Anticommutators of three-fermion operators for the Hubbard model on an infinite decorated chain of three sites per cell

The number of electrons is free. h is the hopping below for each spin, plus U(n↑ − ½)(n↓ − ½) on each site of one cell. H is the sum of h over all shifts of the site numbers by multiples of 3. Enclose the ground-state energy per cell, e₀, for
  (a) the hopping (−3c₁†c₃ − 3c₂†c₃ − c₂†c₄ − c₂†c₆ − c₃†c₅ + h.c.), with U = 24
  (b) the hopping (−4c₁†c₃ − 4c₂†c₃ − 2c₂†c₄ − 2c₂†c₆ − 2c₃†c₅ + h.c.), with U = 8
  (c) the hopping (−c₁†c₃ − 2c₂†c₃ − c₂†c₄ − c₂†c₆ − c₃†c₅ + h.c.), with U = 32
  (d) the hopping (−2c₁†c₃ − c₂†c₃ − 4c₂†c₄ − 2c₂†c₆ − c₃†c₅ + h.c.), with U = 32

Bounds are rounded outwards (lower ones down, upper ones up). Percentages come from the rounded numbers as printed.

(a) For the annihilator χ of one site and spin, let ζ = 2n − 1 for the opposite spin there. Let η be (U/8)ζχ plus each neighbour's annihilator times a share of that bond's hopping. Then η†η + ηη† is the number r², the sum of the squared coefficients. With A = rχ + η and B = rχ − η, A†A + BB† = 2r(r + K), where K is the site's shares of the bonds plus half its interaction. So K ≥ −r. Take, for one translate of each site,
  at c₄, η = 3ζc₄ − (1/2)c₂ − (3/2)c₆, r² = 9 + 1/4 + 9/4 = 23/2
  at c₅, η = 3ζc₅ − (1/2)c₃ − (3/2)c₆ − (1/2)c₇ − (1/2)c₉, r² = 9 + 1/4 + 9/4 + 1/4 + 1/4 = 12
  at c₆, η = 3ζc₆ − (1/2)c₂ − (3/2)c₄ − (3/2)c₅ − (1/2)c₈, r² = 9 + 1/4 + 9/4 + 9/4 + 1/4 = 14
Each bond's two shares add up to its hopping, so H is the sum of the K over sites and spins, and e₀ ≥ −2(√46/2 + 2√3 + √14) = −4√3 − 2√14 − √46 ≥ −21.1939.

For an upper bound, use a product of dimers, between which hopping has mean 0. A dimer with hopping t and repulsions U and U′ has the ground-state energy −√(4t² + (U + U′)²/16), and a lone electron has −U/4. Take the dimers 1–3, 2–4 and 5–6, repeated every six sites. Averaging over two cells, e₀ ≤ (−√(36 + 144) − √(4 + 144) − √(36 + 144))/2 = −6√5 − √37 ≤ −19.4991.

Hence −21.1939 ≤ e₀ ≤ −19.4991, a gap of 113% of the trial energy's depth below the level of separate atoms (at −18).

(b) Take, for one translate of each site,
  at c₄, η = ζc₄ − c₂ − c₆, r² = 1 + 1 + 1 = 3
  at c₅, η = ζc₅ − (1/2)c₃ − (3/2)c₆ − c₇ − (1/2)c₉, r² = 1 + 1/4 + 9/4 + 1 + 1/4 = 19/4
  at c₆, η = ζc₆ − (3/2)c₂ − 3c₄ − (5/2)c₅ − (3/2)c₈, r² = 1 + 9/4 + 9 + 25/4 + 9/4 = 83/4
So e₀ ≥ −2(√3 + √19/2 + √83/2) = −2√3 − √19 − √83 ≥ −16.9335.

Take the dimers 1–3, 2–4 and 5–6, repeated every six sites. Averaging over two cells, e₀ ≤ (−√(64 + 16) − √(16 + 16) − √(64 + 16))/2 = −2√2 − 4√5 ≤ −11.7726.

Hence −16.9335 ≤ e₀ ≤ −11.7726, a gap of 89% of the trial energy's depth below the level of separate atoms (at −6).

(c) Take, for one translate of each site,
  at c₄, η = 4ζc₄ − (1/2)c₂ − (1/2)c₆, r² = 16 + 1/4 + 1/4 = 33/2
  at c₅, η = 4ζc₅ − (1/2)c₃ − c₆ − (1/2)c₇ − (1/2)c₉, r² = 16 + 1/4 + 1 + 1/4 + 1/4 = 71/4
  at c₆, η = 4ζc₆ − (1/2)c₂ − (1/2)c₄ − c₅ − (1/2)c₈, r² = 16 + 1/4 + 1/4 + 1 + 1/4 = 71/4
So e₀ ≥ −2(√66/2 + √71/2 + √71/2) = −√66 − 2√71 ≥ −24.9764.

Take the dimer 2–3 in every cell, and one electron on each remaining site. Then e₀ ≤ −√(16 + 256) − 8 = −8 − 4√17 ≤ −24.4924.

Hence −24.9764 ≤ e₀ ≤ −24.4924, a gap of 98% of the trial energy's depth below the level of separate atoms (at −24).

(d) Take, for one translate of each site,
  at c₄, η = 4ζc₄ − 2c₂ − c₆, r² = 16 + 4 + 1 = 21
  at c₅, η = 4ζc₅ − (1/2)c₃ − (1/2)c₆ − 2c₇ − c₉, r² = 16 + 1/4 + 1/4 + 4 + 1 = 43/2
  at c₆, η = 4ζc₆ − c₂ − c₄ − (1/2)c₅ − (1/2)c₈, r² = 16 + 1 + 1 + 1/4 + 1/4 = 37/2
So e₀ ≥ −2(√21 + √86/2 + √74/2) = −2√21 − √74 − √86 ≥ −27.0411.

Take the dimer 2–4 in every cell, and one electron on each remaining site. Then e₀ ≤ −√(64 + 256) − 8 = −8 − 8√5 ≤ −25.8885.

Hence −27.0411 ≤ e₀ ≤ −25.8885, a gap of 61% of the trial energy's depth below the level of separate atoms (at −24).